Two-mode Dicke model of 5 + 2 qubits

Qubits with Pauli matrices X, Y, Z form groups of N = 5 and 2, and Σₛ sums over group s. They couple to two untruncated modes through q = a + a†, q′ = b + b† and yₛ = ΣₛXᵢ/√Nₛ. In units of a's quantum,
H = a†a + 2.25b†b + 0.25Σ₁Zᵢ + 0.75Σ₂Zᵢ + 0.4qy₁ + 0.2qy₂ + 0.3q′y₂.
Enclose the ground energy E over all spin sectors, and ⟨q²⟩.

Bounds are rounded outwards (lower ones down, upper ones up), and product states' energies are rounded up. Gaps come from the printed numbers.

With |A|² = A†A, a†a = |a − a†|²/4 + q²/4 − 1/2, so the commuting coordinates x = (q, q′, y₁, y₂) have the potential xᵀKx/4, with K = [1, 0, 0.8, 0.4; 0, 2.25, 0, 0.6; 0.8, 0, 0, 0; 0.4, 0.6, 0, 0]. The qubits' splittings are Δ = 0.5, 1.5. If each group were an oscillator (Holstein–Primakoff), the squared frequencies would be the eigenvalues of diag(1, 2.25, 0.5, 1.5)(K + diag(0, 0, 0.5, 1.5)), so z⁴ − 8.5625z³ + 19.00625z² − 10.93265625z − 1.01604375 = 0 and z ≈ −0.0811, 1.10, 2.10, 5.45. A negative root means that ⟨X⟩ = 0 is unstable at large N, so there is no estimate. A product state with ⟨X⟩ = 0.721, 0.292, and each mode in its best Gaussian state, gives E ≤ −2.836. Ritz's method on 8928 permutation-symmetric states about ⟨X⟩ = 0 gives E ≤ −2.991, a gain of C ≈ 0.155.

From below, subtract |A|²/4 for one operator A on each mode and each qubit, as if the ground state were a Gaussian in x.
For a: A = (a − a†) + 0.91q − 0.012q′ + 0.707y₁ + 0.18y₂. Its commutator leaves (0.91 − 1)/2 = −0.045.
For b: A = 1.5(b − b†) − 0.019q + 1.487q′ + 0.015y₁ + 0.248y₂. Its commutator leaves (2.2305 − 2.25)/2 = −0.00975.
For a qubit of group 1: A = −icY + 0.867(X − y₁/√5) + (0.356q + 0.005q′ + 0.491y₁ − 0.04y₂)/√5. Its own X has the weight 0.867 + (0.491 − 0.867)/5 = 0.7918, so c = 0.5/0.7918 ≈ 0.63147 makes the commutator supply 0.25Z. In the sum over the group, Σ(X − y/√N)² = N − y² and its cross terms cancel, so the group costs 5(c² + 0.867²)/4 ≤ 1.439.
For a qubit of group 2: A = −icY + 1.275(X − y₂/√2) + (0.205q + 0.188q′ − 0.09y₁ + 1.235y₂)/√2. Its own X has the weight 1.275 + (1.235 − 1.275)/2 = 1.255, so c = 1.5/1.255 ≈ 1.1952, and the cost is 2(c² + 1.275²)/4 ≤ 1.528.
Let W's rows be the linear forms in x that end each A. What is left of K is
K + diag(0, 0, 0.867², 1.275²) − WᵀW = [0.002778, −0.001147, 0.000569, 0.001977; −0.001147, 0.003318, 0.000644, 0.001404; 0.000569, 0.000644, 0.002434, −0.00019; 0.001977, 0.001404, −0.00019, 0.004896].
That is positive semidefinite, with the nonzero pivots 0.0028, 0.0028, 0.0020, 9.5e-4, so E ≥ −0.045 − 0.00975 − 1.439 − 1.528 = −3.02175.

With more digits, and with parts of W left out:
restriction | lower bound | gap/C | time
no x in the modes' A (adiabatic) | −4.462 | 9.5 | 20 ms
W diagonal | −4.042 | 6.8 | 20 ms
no q or q′ in the qubits' A | −3.098 | 0.69 | 20 ms
no y in the modes' A | −3.300 | 2.0 | 20 ms
no restriction | −3.016 | 0.16 | 20 ms

Re-optimized squares give H + 0.05q² ≥ −2.9 and H − 0.05q² ≥ −3.215. Subtracting E ≤ −2.991 and dividing shows 1.82 ≤ ⟨q²⟩ ≤ 4.48 in the ground state, where a's vacuum has 1.

With one thing changed, and C taken afresh in each row:
change | product state's ⟨X⟩ | its energy | oscillator estimate | E | gap/C
mode–qubit couplings × 0.25 | 0, 0 | −2.7500000 | −2.7593842 | [−2.7593527, −2.7593465] | 6.6e-4
× 0.5 | 0, 0 | −2.75000 | −2.79075 | [−2.79003, −2.78987] | 0.0040
× 0.75 | 0, 0 | −2.7500 | −2.8643 | [−2.8546, −2.8526] | 0.019
× 1.5 | 0.96, 0.734 | −4.023 | unstable | [−4.159, −4.075] | 1.6
× 2 | 0.988, 0.903 | −6.288 | unstable | [−6.384, −6.313] | 2.8
each N × 4 | 0.721, 0.292 | −11.347 | unstable | [−11.530, −11.455] | 0.69
each N × 20 | 0.721, 0.292 | −56.736 | unstable | [−56.919, −56.833] | 0.89